Closed-form bounds for an acyclic C₁₄H₁₆ non-Kekulé diradical in the Hubbard model

The molecule is C₁₄H₁₆, with the SMILES [CH2]C=C(C([CH2])=C)C(=C)C=CC(=C)C=C. Its 14 carbons, numbered in that order, have one π orbital each, and the 13 bonds are 1–2–3–4–5, 7–8, 9–10–11–12, 13–14, 3–7, 4–6, 7–9 and 11–13. The Hamiltonian is H = −t Σ hᵢⱼ + U Σ nᵢ↑nᵢ↓, where hᵢⱼ = Σσ (c†ᵢσ cⱼσ + h.c.) hops along a bond. Here t = 1 and U = 1, so energies are in units of t.

We bracket E₀, the lowest energy of this finite lattice model with 14 π electrons, from the bond graph and its spectrum. Working figures are rounded, while bounds come from interval arithmetic.

Bounds are rounded outwards (lower ones down, upper ones up), and working figures to the nearest. Gaps and percentages come from the printed bounds, and a percentage after “at least” is rounded down.

The graph is bipartite, with the eight atoms 1, 3, 5, 6, 8, 9, 11 and 14 on one sublattice and six on the other, so by Lieb's theorem the ground state has spin 1. Its adjacency matrix A has two zero eigenvalues, and the others are ±x, where y = x² solves y⁶ − 13y⁵ + 62y⁴ − 135y³ + 137y² − 58y + 7 = 0. So x = 2.2225, 1.9267, 1.4583, 1.1555, 0.8322 and 0.4406. Dropping the repulsion gives E₀ ≥ −2Σx ≥ −16.072.

Langer and Mattis's bound splits H − 3.5 by spin, into two copies of Tσ + 0.25Σsᵢ(nᵢσ − ½), where Tσ is one spin's hopping and sᵢ = 2nᵢ,−σ − 1 = ±1 is conserved. With s the diagonal matrix of those signs, each is at least −½tr√(A² + 0.0625 − 0.25(As + sA)). Changing sign on one sublattice reverses only the last term, so by concavity it can be dropped:
E₀ ≥ 3.5 − tr√(A² + 0.0625) ≈ 3.5 − 2(2.2365 + 1.9429 + 1.4796 + 1.1822 + 0.8689 + 0.5066) − 2×0.25 = −13.4334, and the certified bound is E₀ ≥ −13.434.

Counting closed walks avoids the eigenvalues. From tr A² = 26, Jensen's inequality gives E₀ ≥ 3.5 − 14√(13/7 + 0.0625) ≥ −15.898. The graph has 13 bonds, 16 two-bond paths, 17 three-bond paths and four three-armed stars, so tr A⁴ = 2×13 + 4×16 = 90 and tr A⁶ = 2×13 + 12×16 + 6×17 + 12×4 = 368. The Gauss rule with these moments of y = x² has nodes at the roots of 146y² − 703y + 367, 0.596 and 4.219, with weights 9.127 and 4.873. It can only overestimate √(y + 0.0625), whose fourth derivative is negative, so E₀ ≥ −13.990, which recovers 77% of the 2.464 that Jensen lost.

For upper bounds, let the two spins fill the negative levels of −A with opposite staggered potentials ±Δ. At Δ = 0.1, with ω = √(x² + Δ²), each eigenvalue ±x contributes −x²/ω to the hopping energy and Δ/ω to the total staggered moment.

x | eigenvalues | ω | x²/ω | Δ/ω
2.2225 | 2 | 2.2247 | 2.2203 | 0.0449
1.9267 | 2 | 1.9293 | 1.9241 | 0.0518
1.4583 | 2 | 1.4617 | 1.4549 | 0.0684
1.1555 | 2 | 1.1598 | 1.1512 | 0.0862
0.8322 | 2 | 0.8382 | 0.8262 | 0.1193
0.4406 | 2 | 0.4518 | 0.4297 | 0.2213
0.0000 | 2 | 0.1000 | 0.0000 | 1.0000

The hopping energy is −16.0128, and the moment per atom is m = 0.22741. Each atom's double occupancy is (1 − mᵢ²)/4, and uneven moments only lower the total, so this spin-density wave's repulsion is at most 3.5(1 − m²) ≈ 3.3190, and E₀ ≤ −12.693. A self-consistent unrestricted determinant reaches −12.828, with |n↑ − n↓| = 0.63 (5, 6), 0.38 (8), 0.35 (1), 0.32 (3), 0.11 (4), 0.09 (2), 0.07 (7), 0.06 (10, 12), 0.04 (9), 0.02 (11) and 0.01 (13, 14) on the atoms in brackets.

A product of singlets puts the two-electron ground state on 2–3, 4–6, 7–8, 9–10, 11–12 and 13–14 (0.5 − √4.25 = −1.5616 each), and leaves one electron on each of atoms 1 and 5. The other seven bonds average to zero, so E₀ ≤ −9.369.

With the unrestricted determinant, −13.434 ≤ E₀ ≤ −12.828, a gap of 4.7% of that state's binding energy from separate atoms. A matrix-product state of bond dimension 200 reaches −13.088, so at least 42% of that gap is on the upper side. The ground state is also a trial state at any other U′, with energy E₀ + (U′ − 1)D, where D = Σ⟨nᵢ↑nᵢ↓⟩. Langer and Mattis's bound is −16.072 at U′ = 0 and −11.413 at U′ = 2, so (−11.413 + 13.088)/1 ≤ D ≤ (−13.088 + 16.072)/1. The mean double occupancy D/14 therefore lies between 0.119 and 0.214.